The saturation field of the spin-3/2 Heisenberg J₁–J₂ chain

Each site n ∈ ℤ has a spin Sₙ of length 3/2 (ħ = 1), and

H = H₀ − h Sᶻ_total, with H₀ = Σₙ [Sₙ·Sₙ₊₁ + 2 Sₙ·Sₙ₊₂].

Bracket h_sat, the least h at which the polarized state is a ground state.

Upper bounds are rounded up, after adding a tiny safety margin.

The polarized state has ⟨H₀⟩ = 9/4 + 2 × 9/4 = 6.75 per site. A magnon (one spin lowered by a step) of momentum k costs h + T(k), with T(k) = −9 + 3 cos k + 6 cos 2k.

With u = cos k, h + T = h + 12u² + 3u − 15. This is h at k = 0 and h − 6 at k = π. Over all k, the largest root in h occurs at cos k = −1/8. Below it a magnon lowers the energy, so h_sat ≥ h₁ = 15.1875, where h + T = 12(u + 0.125)².

For each spin let ν = s − Sᶻ and β = S⁺/√(2s). Then, summing the quadratic form over sites, H = const + β†(h + T)β + V, with

V = Σₙ [νₙνₙ₊₁ + 2 νₙνₙ₊₂ + (h − 9) νₙ(νₙ − 1)/3].

At h = 15.1875, with |A|² = A†A, β†(h + T)β = Σₙ [(1/16) |4S⁺ₙ + S⁺ₙ₊₁ + 4S⁺ₙ₊₂|²]. Every part is nonnegative at h₁, so h_sat = h₁ exactly.

For comparison, H is the sum of the translates of

K = (1/2) (S₁·S₂ + S₂·S₃) + 2 S₁·S₃ − h[(1/3) (Sᶻ₁ + Sᶻ₂ + Sᶻ₃)],

whose polarized state lies below all its states with 1, 2, 3 and 4 magnons beyond h ≈ 20.25000, 17.250, 14.250 and 10.688 respectively (no larger number needs more than the highest of these), so h_sat ≤ 20.25001. Adding to K the best terms that cancel between translates gives 15.18751.

With coupling g on Sₙ·Sₙ₊₂, the cluster S₁…S₄ confirms each h₁ as h_sat to 0.00001:

g | h₁ | reached at
−2 | 6 | k = π
0.5 | 6.75 | cos k = −1/2
1 | 9.375 | cos k = −1/4
3 | 21.125 | cos k = −1/12
4 | 27.09375 | cos k = −1/16
6 | 39.0625 | cos k = −1/24